Casimir inequalities for a spin-(½, 1, ½, 1) Heisenberg strip with four sites, one hexagon, one octagon and one pendant spin per cell

Each cell n ∈ ℤ has spins aₙ, bₙ, cₙ and dₙ of lengths ½, 1, ½ and 1 (ħ = 1), and

H = Σₙ [aₙ·bₙ + aₙ·aₙ₊₁ + bₙ·cₙ + cₙ·dₙ + cₙ·cₙ₊₁].

Bound the ground-state energy per cell, e, in exact rationals by adding angular momenta.

Bounds and percentage ranges are rounded outwards (lower ends down, upper ends up), but a fraction's decimal after ≈ is rounded to the nearest. The gap and percentages come from the printed bounds.

Averaged over n, let x = ⟨aₙ·bₙ⟩, y = ⟨aₙ·aₙ₊₁⟩, z = ⟨bₙ·cₙ⟩, u = ⟨cₙ·dₙ⟩ and v = ⟨cₙ·cₙ₊₁⟩, so that e = x + y + z + u + v. A block here is two groups of spins, with one coupling inside each and one between them. The pairs in a group of total length A add up to [A(A + 1) − Σs(s + 1)]/2, and groups of lengths A ≥ B have a scalar product in [−B(A + 1), AB]. A block's lowest level is a linear inequality on the means, and a linear program combines these.

Single bonds give x ≥ −1, y ≥ −3/4, z ≥ −1, u ≥ −1 and v ≥ −3/4, so e ≥ −1 − 3/4 − 1 − 1 − 3/4 = −9/2 = −4.5.

Blocks of three spins:
- a₁·(b₁ + a₂) ≥ −½×(3/2 + 1), so x + y ≥ −5/4 (the last optimum had −7/4).
- c₁·(b₁ + d₁) ≥ −½×(2 + 1), so z + u ≥ −3/2 (was −2).
- c₂·(c₁ + b₂) ≥ −½×(3/2 + 1), so z + v ≥ −5/4 (was −7/4).
- c₁·(d₁ + c₂) ≥ −½×(3/2 + 1), so u + v ≥ −5/4 (was −7/4).
Then e = (x + y) + (1/2)(z + u) + (1/2)(z + v) + (1/2)(u + v) ≥ −5/4 − 3/4 − 5/8 − 5/8 = −13/4 = −3.25. An optimal point is x = −1, y = −1/4, z = −3/4, u = −3/4, v = −1/2.

Blocks of four spins:
- c₁·(b₁ + d₁ + c₂) ≥ −½×(5/2 + 1), so z + u + v ≥ −7/4 (was −2).
Then e = (x + y) + (z + u + v) ≥ −5/4 − 7/4 = −3. An optimal point is x = −1, y = −1/4, z = −1, u = −1/2, v = −1/4. Such blocks of five or six gain nothing in x, y, z, u and v alone.

All two-group blocks of up to six among nine consecutive spins (ordered a₁, b₁, c₁, d₁, a₂, …), with 26 unknowns, stay at −3.

From above, take products of blocks in which two groups at full length are coupled to their least total spin. The projection theorem gives the moments, and a bond between blocks has their product. Periods of 1 and 2 cells were searched.
- Single spins, repeated every two cells: point a₁, c₁, b₂, d₂ up and b₁, d₁, a₂, c₂ down. Then x = −1/2, y = −1/4, z = −1/2, u = −1/2 and v = −1/4, so e ≤ −2.
- Pairs, repeated every two cells: couple b₁ with a₁ to total spin ½, pointing up, so that ⟨a₁·b₁⟩ = −1, ⟨bᶻ₁⟩ = 2/3 and ⟨aᶻ₁⟩ = −1/6; likewise d₁ with c₁, pointing up; likewise b₂ with a₂, pointing down; likewise d₂ with c₂, pointing down. Then x = −1, y = −1/36, z = −1/9, u = −1 and v = −1/36, so e ≤ −13/6 ≈ −2.1667.
- Up to five spins, repeated every two cells: couple b₁ + d₁ (spin 2) with a₁ + c₁ (spin 1) to total spin 1, pointing up, so that, for example, ⟨a₁·b₁⟩ = −3/4, ⟨bᶻ₁⟩ = 3/4 and ⟨aᶻ₁⟩ = −1/4; likewise b₂ + d₂ with a₂ + c₂, pointing down. Then x = −3/4, y = −1/16, z = −3/4, u = −3/4 and v = −1/16, so e ≤ −19/8 = −2.375.

Numerically, locally translation-invariant density matrices on 9 spins certify e ≥ −2.839 (1 s for the best cluster tried), and a matrix-product state of bond dimension 32 certifies e ≤ −2.730 (1 s). The gap between the rational bounds −3 and −19/8 is 0.625, about 23% of |e| ≈ 2.730. By the numerical bounds, the rational lower bound's own error is 25 to 44% of that gap.

The matrix-product state has x = −0.859, y = −0.244, z = −0.666, u = −0.743 and v = −0.219 (uncertified). Its excess over −3, which includes its own error, is the sum of each inequality's slack times its multiplier:

inequality | slack | multiplier | product
x + y ≥ −5/4 | 0.147 | 1 | 0.147
z + u + v ≥ −7/4 | 0.122 | 1 | 0.122

These products, from the rounded means, add up to 0.269.

With coupling J on the v bonds, e = x + y + z + u + Jv. Other blocks then matter too:
- c₂·(c₁ + b₂ + d₂ + c₃) ≥ −½×(3 + 1), so z + u + 2v ≥ −2.
- c₂·(c₁ + c₃) ≥ −½×(1 + 1), so v ≥ −1/2.

J | optimal x, y, z, u, v | e ≥
0 to 2 | −1, −1/4, −1/2, −1, −1/4 | −11/4 − (1/4)J
2 to 4 | −1, −1/4, −1/2, −1/2, −1/2 | −9/4 − (1/2)J